Density-matrix bounds for GaO⁻ as its bond stretches, (10e, 8o)

The bond length is set to r = 1.4, 1.7, 2, 2.5, 2.9 and 3.4 Å. At each point H is the Coulomb Hamiltonian of 10 electrons in the 8 natural orbitals of a ¹A₁ CASSCF/cc-pVDZ solution, with 15 inner orbitals (8 a₁, 1 a₂, 3 b₁, 3 b₂) kept full. This finite model is defined by its integrals in double precision, and its lower bounds say nothing about the continuum.

Orbitals at 1.7 Å (C2v labels; main atomic weights):
1 (a₁): σ; O 2s 68%, Ga 4s 25%
2 (a₁): mixed σ; Ga 4s 59%, Ga 4p 17%
3 (a₁): σ; O 2p 75%, Ga 4p 18%
4 (b₁), 5 (b₂): π; O 2p 81%, Ga 4p 18%
6 (b₁), 7 (b₂): π*; Ga 4p 60%, O 2p 17%, non-valence 23%
8 (a₁): σ*; Ga 4p 41%, Ga 4s 11%, non-valence 29%

E(r) is H's lowest singlet eigenvalue, in millihartree (mEh) from −1998.059 hartree. The correlation energy will mean its depth below the restricted Hartree–Fock solution of H that is reached from Φ, the closed-shell determinant of these orbitals with most weight in that state. How do the lower bounds hold up along this path, and do MP2 or coupled cluster fall below them?

Energy bounds are rounded outwards (lower ones down, upper ones up), and MP2, CCSD and CCSD(T) energies towards E. The bounds' gaps, and the percentages that follow, come from the printed numbers.

⟨H⟩ is linear in the one- and two-electron density matrices (the moments), so its minimum under conditions that every state obeys is a lower bound, here certified in interval arithmetic. The minimizing moments are called the optimum. With annihilators a, occupations n = a†a and their total N, ⟨B†B⟩ ≥ 0 for any linear combination B of monomials aa (D), a†a† (Q) or a†a (G). For aaa (T1) or a†aa (T2), the three-electron terms cancel in ⟨B†B + BB†⟩ ≥ 0. The moments are spin-invariant, and obey the sum rules ⟨X(N − 10)⟩ = ⟨XS_z⟩ = 0 for X = 1 or a†a.

Full CI gives the trial state Ψ (¹A₁), which is numerically exact, so the gaps below are the lower bounds' own slack.
r | natural occupations | weight of Φ | correlation energy | E ≤
1.4 Å | 2.00 2.00 1.98 1.96 1.96 0.04 0.04 0.02 | 0.95 | 111 | −8.285
1.7 Å | 2.00 2.00 1.97 1.95 1.95 0.05 0.05 0.03 | 0.93 | 131 | −131.267
2 Å | 2.00 2.00 1.95 1.93 1.93 0.07 0.07 0.05 | 0.91 | 153 | −104.837
2.5 Å | 2.00 1.99 1.90 1.85 1.85 0.15 0.15 0.10 | 0.81 | 192 | −21.54
2.9 Å | 2.00 1.98 1.85 1.76 1.76 0.25 0.25 0.16 | 0.70 | 196 | 24.73
3.4 Å | 2.00 1.97 1.76 1.64 1.64 0.37 0.37 0.25 | 0.55 | 175 | 58.74

Lower bounds, with each gap as a share of the correlation energy:
r | DQ | DQG | DQG+T1 | DQG+T1+T2
1.4 Å | −570 (506%) | −12.54 (3.8%) | −11.62 (3.0%) | −8.726 (0.40%)
1.7 Å | −822 (527%) | −137.20 (4.5%) | −136.01 (3.6%) | −132.010 (0.57%)
2 Å | −951 (553%) | −113.55 (5.7%) | −111.78 (4.5%) | −106.126 (0.84%)
2.5 Å | −1135 (580%) | −38.34 (8.8%) | −35.02 (7.0%) | −24.44 (1.5%)
2.9 Å | −1239 (645%) | 2.7 (11%) | 5.60 (9.8%) | 18.36 (3.3%)
3.4 Å | −1317 (786%) | 32.5 (15%) | 34.4 (14%) | 46.92 (6.8%)
mean seconds | 0.2 | 0.3 | 0.6 | 3.1

Next is the DQG optimum, uncertified. An eigenvalue is the least value of a condition's mean square over B with coefficients of norm 1 (– if above −10⁻⁵). At 3.4 Å another singlet is so close that the optimum may resemble a mixture of states.
r | DQG gap | largest difference from Ψ's occupations | T1 eigenvalue | T2 eigenvalue | gap closed by T1
1.4 Å | 4.255 | 0.0041 | −0.0015 | −0.0021 | 22%
1.7 Å | 5.933 | 0.0067 | −0.0020 | −0.0035 | 20%
2 Å | 8.713 | 0.012 | −0.0038 | −0.0074 | 20%
2.5 Å | 16.80 | 0.033 | −0.013 | −0.023 | 20%
2.9 Å | 22.03 | 0.043 | −0.017 | −0.032 | 13%
3.4 Å | 26.24 | 0.037 | −0.016 | −0.043 | 7.2%

At 1.7 Å, Ψ has the leading weights |22222000⟩ 0.934, |22211110⟩ 0.016, |22202200⟩ 0.010 (digits are occupations of that point's natural orbitals, in order). The DQG optimum violates T1, for example on orbitals 2 [mixed σ], 3 [σ] and 8 [σ*]. Take B₁ = a₈↑a₂↓a₂↑ and B₂ = a₈↑a₃↓a₃↑ (braces are anticommutators).
rounded mean of | Ψ | DQG
{B₁†, B₁} = n₂↑n₂↓n₈↑ + (1−n₂↑)(1−n₂↓)(1−n₈↑) = 1 − n₂↑ − n₂↓ − n₈↑ + n₂↑n₂↓ + n₂↑n₈↑ + n₂↓n₈↑ | 0.01718 | 0.01785
{B₂†, B₂} = n₃↑n₃↓n₈↑ + (1−n₃↑)(1−n₃↓)(1−n₈↑) | 0.00101 | −0.00004
{B₁†, B₂} = [n₈↑ + (1−n₈↑)]a†₂↑a†₂↓a₃↓a₃↑ = a†₂↑a†₂↓a₃↓a₃↑ | 0.00126 | 0.00221
The last column's −0.00004 for B₂ is already impossible, and the cross term makes it worse. For B = B₁ − 5B₂, ⟨B†B + BB†⟩ = 0.01785 − 25×0.00004 − 10×0.00221 = −0.00525, against 0.02983 in Ψ. Alone, this 2×2 block gains next to nothing.

That optimum also violates T2, for example on orbitals 2 [mixed σ], 4, 5 [π] and 6, 7 [π*]. Take B₁ = a†₆↓a₅↑a₂↓ and B₂ = a†₄↓a₇↑a₂↓.
rounded mean of | Ψ | DQG
{B₁†, B₁} = n₂↓n₅↑(1−n₆↓) + (1−n₂↓)(1−n₅↑)n₆↓ = n₆↓ + n₂↓n₅↑ − n₂↓n₆↓ − n₅↑n₆↓ | 0.9541 | 0.9510
{B₂†, B₂} = n₂↓(1−n₄↓)n₇↑ + (1−n₂↓)n₄↓(1−n₇↑) | 0.0072 | 0.0066
{B₁†, B₂} = −[n₂↓ + (1−n₂↓)]a†₄↓a†₅↑a₇↑a₆↓ = −a†₄↓a†₅↑a₇↑a₆↓ | −0.0728 | −0.0812
In the last column the cross term's size exceeds the Cauchy–Schwarz limit √(0.9510×0.0066) = 0.0792. For B = B₁ + 11B₂, ⟨B†B + BB†⟩ = 0.9510 + 121×0.0066 − 22×0.0812 = −0.0368, against 0.2237 in Ψ. Alone, this 2×2 block gains next to nothing.

At 3.4 Å, where the DQG gap is largest in mEh, Ψ has the leading weights |22222000⟩ 0.546, |22211110⟩ 0.059, |22220200⟩ 0.051. The DQG optimum violates T2, for example on orbitals 2 [Ga 4sσ], 4 [π] and 7 [π*]. Take B₁ = a†₂↓a₄↓a₂↑ and B₂ = a†₂↓a₇↓a₂↑.
rounded mean of | Ψ | DQG
{B₁†, B₁} = n₂↑(1−n₂↓)n₄↓ + (1−n₂↑)n₂↓(1−n₄↓) = n₂↓ − n₂↑n₂↓ + n₂↑n₄↓ − n₂↓n₄↓ | 0.001 | 0.003
{B₂†, B₂} = n₂↑(1−n₂↓)n₇↓ + (1−n₂↑)n₂↓(1−n₇↓) | 0.001 | −0.001
{B₁†, B₂} = [n₂↑(1−n₂↓) − (1−n₂↑)n₂↓]a†₄↓a₇↓ = (n₂↑ − n₂↓)a†₄↓a₇↓ | 0.000 | −0.006
The last column's −0.001 for B₂ is already impossible, and the cross term makes it worse. For B = B₁ + B₂, ⟨B†B + BB†⟩ = 0.003 − 0.001 − 2×0.006 = −0.010, against 0.002 in Ψ. Alone, this 2×2 block gives E ≥ 32.8, closing 1.1% of the gap.

That optimum also violates T1, for example on orbitals 2 [Ga 4sσ], 3 [σ], 4 [π], 7 [π*] and 8 [σ*]. Take B₁ = a₄↑a₃↑a₂↓ and B₂ = a₈↑a₇↑a₂↓.
rounded mean of | Ψ | DQG
{B₁†, B₁} = n₂↓n₃↑n₄↑ + (1−n₂↓)(1−n₃↑)(1−n₄↑) = 1 − n₂↓ − n₃↑ − n₄↑ + n₂↓n₃↑ + n₂↓n₄↑ + n₃↑n₄↑ | 0.729 | 0.705
{B₂†, B₂} = n₂↓n₇↑n₈↑ + (1−n₂↓)(1−n₇↑)(1−n₈↑) | 0.043 | 0.004
{B₁†, B₂} = [n₂↓ + (1−n₂↓)]a†₃↑a†₄↑a₈↑a₇↑ = a†₃↑a†₄↑a₈↑a₇↑ | 0.052 | 0.076
In the last column the cross term's size exceeds the Cauchy–Schwarz limit √(0.705×0.004) = 0.053. For B = B₁ − 7B₂, ⟨B†B + BB†⟩ = 0.705 + 49×0.004 − 14×0.076 = −0.163, against 2.108 in Ψ. Alone, this 2×2 block gains next to nothing.

MP2, CCSD (iterated from the CISD amplitudes) and CCSD(T) are floating-point values for the same H, on the restricted Hartree–Fock solution that Φ relaxes to. A value below a lower bound is marked with the first rung that shows it. A – means that the method was not run, the reference being too poor, or did not converge. A ? means that the printed bounds do not decide. Unmarked values lie above E.
r | HOMO–LUMO gap (hartree) | MP2 | CCSD | CCSD(T)
1.4 Å | 0.90 | −11.7 < DQG+T1 | −6.87 | −7.45
1.7 Å | 0.76 | −142.0 < DQG | −128.5 | −129.89
2 Å | 0.62 | −128.5 < DQG | −98.2 | −102.94
2.5 Å | 0.36 | −50.8 < DQG | 6.5 | −22.90 ?
2.9 Å | 0.22 | 151.2 | 54.4 | −25.5 < DQG
3.4 Å | 0.19 | 199.0 | – | –
MP2 is below this H's exact energy at 1.4 Å, 1.7 Å, 2 Å and 2.5 Å, at 2.5 Å by at least −24.44 − (−50.8) = 26.36 mEh (14% of the correlation energy). CCSD(T) is below this H's exact energy at 2.9 Å, by at least 18.36 − (−25.5) = 43.86 mEh (22% of the correlation energy).

One point's lower bound and another's upper bound enclose E(3.4 Å) − E(1.7 Å), which the trial energies put at 190.007.
conditions | at least | at most | width over that
DQG | 32.5 − (−131.267) = 163.767 | 58.74 − (−137.20) = 195.94 | 17%
DQG+T1 | 34.4 − (−131.267) = 165.667 | 58.74 − (−136.01) = 194.75 | 15%
DQG+T1+T2 | 46.92 − (−131.267) = 178.187 | 58.74 − (−132.010) = 190.75 | 6.6%
DQG proves that 1.7 Å is the lowest of these points in this orbital space, whereas DQ cannot rule out 1.4 Å, 2 Å, 2.5 Å, 2.9 Å or 3.4 Å.